The order of the low levels of Li₂H₂⁶⁺ (square, R = 1.25 bohr)

Two electrons move in the continuum around fixed nuclei: Li(1), Li(2), H(1) and H(2) go round a square of side R, where R = 1.25. In atomic units Ĥ = h₁ + h₂ + 1/r₁₂, with h = −∇²/2 − 3/r_Li(1) − 3/r_Li(2) − 1/r_H(1) − 1/r_H(2). Energies omit the nuclear repulsion, 1/1.25 + 2·3/1.25 + 9/1.25 + 2·3/1.768 ≈ 16.194. The point group is C2v, with Li(1) at (0, 0.63, 0.31), Li(2) at (0, −0.63, 0.31), H(1) at (0, −0.63, −0.94) and H(2) at (0, 0.63, −0.94). Levels are numbered 1¹A₁, 2¹A₁, … in each sector. How much of their order can be proved?

Bounds are rounded outwards (lower ones down, upper ones up). Gaps come from the printed numbers.

The states of h below −1.69 are counted by the eigenvalues above 1 of its Birman–Schwinger kernel. Expanding that in 2024 Sturmians, with a bound on the rest, shows that eigenvalue number 28 is at most 0.971, so there are only 27: 11×a₁ + 7×b₂ + 6×b₁ + 3×a₂. Gaussian orbitals |i⟩ approximate those, and 5×a₁ + 2×b₁ + 4×b₂ + a₂ more allow for correlation. Bounds on their residuals prove h ≥ Σ eᵢ|i⟩⟨i| − 1.69(1 − P), where P projects on all 39. These are the main ones used below, with their radius about the centre of charge, their mean inverse distance from each kind of centre (which shows where they sit) and their e:

orbital | √⟨r²⟩ | ⟨1/r_Li(1)⟩ | ⟨1/r_H(1)⟩ | e
1a₁ | 0.795 | 1.88 | 0.72 | −8.794
1b₂ | 0.896 | 2.03 | 0.70 | −7.666
2a₁ | 1.16 | 0.88 | 1.19 | −5.227
1b₁ | 1.22 | 0.91 | 0.66 | −4.495
2b₂ | 1.5 | 0.79 | 1.09 | −3.898
3a₁ | 1.6 | 0.86 | 0.62 | −3.791
4a₁ | 1.4 | 0.99 | 0.60 | −3.749

Without repulsion a configuration has its bare energy, the sum of its e. A state with an electron outside P is only known to lie above −8.794 − 1.69 = −10.484, a ceiling on every bound from these orbitals. Bazley's projection restores part of the repulsion: by Cauchy–Schwarz, 1/r₁₂ is at least the operator that is (Q r₁₂ Q)⁻¹ on a set Q of configurations and 0 elsewhere, so that replacement lowers every level. Here Q holds all 1521 products, and the true Ĥ in the same space gives upper bounds (47 s). Each gap is relative to the level's distance below the one-electron ion at −8.791.

level | leading configuration (uncertified) | its bare energy | lower | upper | gap
1¹A₁ | (1a₁)² 95% | −8.794 − 8.794 = −17.588 | −16.385 | −16.330 | 0.73%
1³B₂ | 1a₁ 1b₂ over 99% | −8.794 − 7.666 = −16.460 | −15.654 | −15.636 | 0.26%
1¹B₂ | 1a₁ 1b₂ 97% | −8.794 − 7.666 = −16.460 | −14.812 | −14.655 | 2.7%
2¹A₁ | (1b₂)² 91% | −7.666 − 7.666 = −15.332 | −14.047 | −13.930 | 2.3%
1³A₁ | 1a₁ 2a₁ 99% | −8.794 − 5.227 = −14.021 | −13.271 | −13.256 | 0.34%
3¹A₁ | 1a₁ 2a₁ 95% | −8.794 − 5.227 = −14.021 | −13.147 | −13.101 | 1.1%
1³B₁ | 1a₁ 1b₁ 98% | −8.794 − 4.495 = −13.289 | −12.505 | −12.487 | 0.49%
1¹B₁ | 1a₁ 1b₁ 97% | −8.794 − 4.495 = −13.289 | −12.393 | −12.353 | 1.1%
2¹B₂ | 1b₂ 2a₁ 62% | −7.666 − 5.227 = −12.893 | −12.209 | −12.195 | 0.41%
2³B₂ | 1b₂ 2a₁ 78% | −7.666 − 5.227 = −12.893 | −12.183 | −12.168 | 0.44%
3³B₂ | 1a₁ 2b₂ 78% | −8.794 − 3.898 = −12.692 | −11.981 | −11.959 | 0.69%
2³A₁ | 1a₁ 3a₁ 84% | −8.794 − 3.791 = −12.585 | −11.913 | −11.898 | 0.48%
3¹B₂ | 1a₁ 2b₂ 60% | −8.794 − 3.898 = −12.692 | −11.851 | −11.786 | 2.2%
4¹A₁ | 1a₁ 3a₁ 74% | −8.794 − 3.791 = −12.585 | −11.828 | −11.791 | 1.2%
3³A₁ | 1a₁ 4a₁ 84% | −8.794 − 3.749 = −12.543 | −11.762 | −11.739 | 0.78%
5¹A₁ | 1a₁ 4a₁ 73% | −8.794 − 3.749 = −12.543 | −11.653 | −11.590 | 2.3%
1¹A₂ | 1b₂ 1b₁ 56% | −7.666 − 4.495 = −12.161 | −11.473 | −11.457 | 0.60%
1³A₂ | 1b₂ 1b₁ 64% | −7.666 − 4.495 = −12.161 | −11.438 | −11.419 | 0.72%

The same calculation puts every other level at −11.293 or above, so exactly 10·1 + 8·3 = 34 states lie lower, counting each level's spin and spatial degeneracy. The proved order is 1¹A₁ < 1³B₂ < 1¹B₂ < 2¹A₁ < 1³A₁ < 3¹A₁ < 1³B₁ < 1¹B₁ < 2¹B₂ < 2³B₂ < 3³B₂ < 2³A₁ < {3¹B₂, 4¹A₁} < 3³A₁ < 5¹A₁ < 1¹A₂ < 1³A₂, with overlapping enclosures in braces. Repulsion puts 2³A₁ below 3¹B₂, although 1a₁ 3a₁ starts 0.107 above 1a₁ 2b₂.

Separate Temple–Lehmann bounds with correlated Gaussians narrow 1¹A₁ to [−16.3335279, −16.3334983], 1³B₂ to [−15.6375389, −15.6375259], 1¹B₂ to [−14.6672489, −14.6672127], 2¹A₁ to [−13.93867, −13.93835] and 3¹A₁ to [−13.10689, −13.10613].

Where one configuration makes up at least half of both a triplet and a singlet of the same symmetry, the best of these enclosures test Hund's rule. The means are those of the pure configuration in each spin:

configuration | levels | ⟨r₁₂⟩ | ⟨1/r₁₂⟩ | singlet − triplet | lower level
1a₁ 1b₂ | 1³B₂, 1¹B₂ | 1.34, 0.705 | 0.827, 1.93 | [0.9702770, 0.9703262] | triplet
1a₁ 2a₁ | 1³A₁, 3¹A₁ | 1.46, 1.33 | 0.784, 0.961 | [0.14911, 0.16487] | triplet
1a₁ 1b₁ | 1³B₁, 1¹B₁ | 1.40, 1.26 | 0.827, 1.01 | [0.094, 0.152] | triplet
1b₂ 2a₁ | 2³B₂, 2¹B₂ | 1.47, 1.44 | 0.783, 0.880 | [−0.041, −0.012] | singlet
1a₁ 2b₂ | 3³B₂, 3¹B₂ | 1.65, 1.63 | 0.706, 0.790 | [0.108, 0.195] | triplet
1a₁ 3a₁ | 2³A₁, 4¹A₁ | 1.62, 1.56 | 0.744, 0.921 | [0.070, 0.122] | triplet
1a₁ 4a₁ | 3³A₁, 5¹A₁ | 1.45, 1.41 | 0.811, 0.968 | [0.086, 0.172] | triplet
1b₂ 1b₁ | 1³A₂, 1¹A₂ | 1.40, 1.38 | 0.833, 0.914 | [−0.054, −0.019] | singlet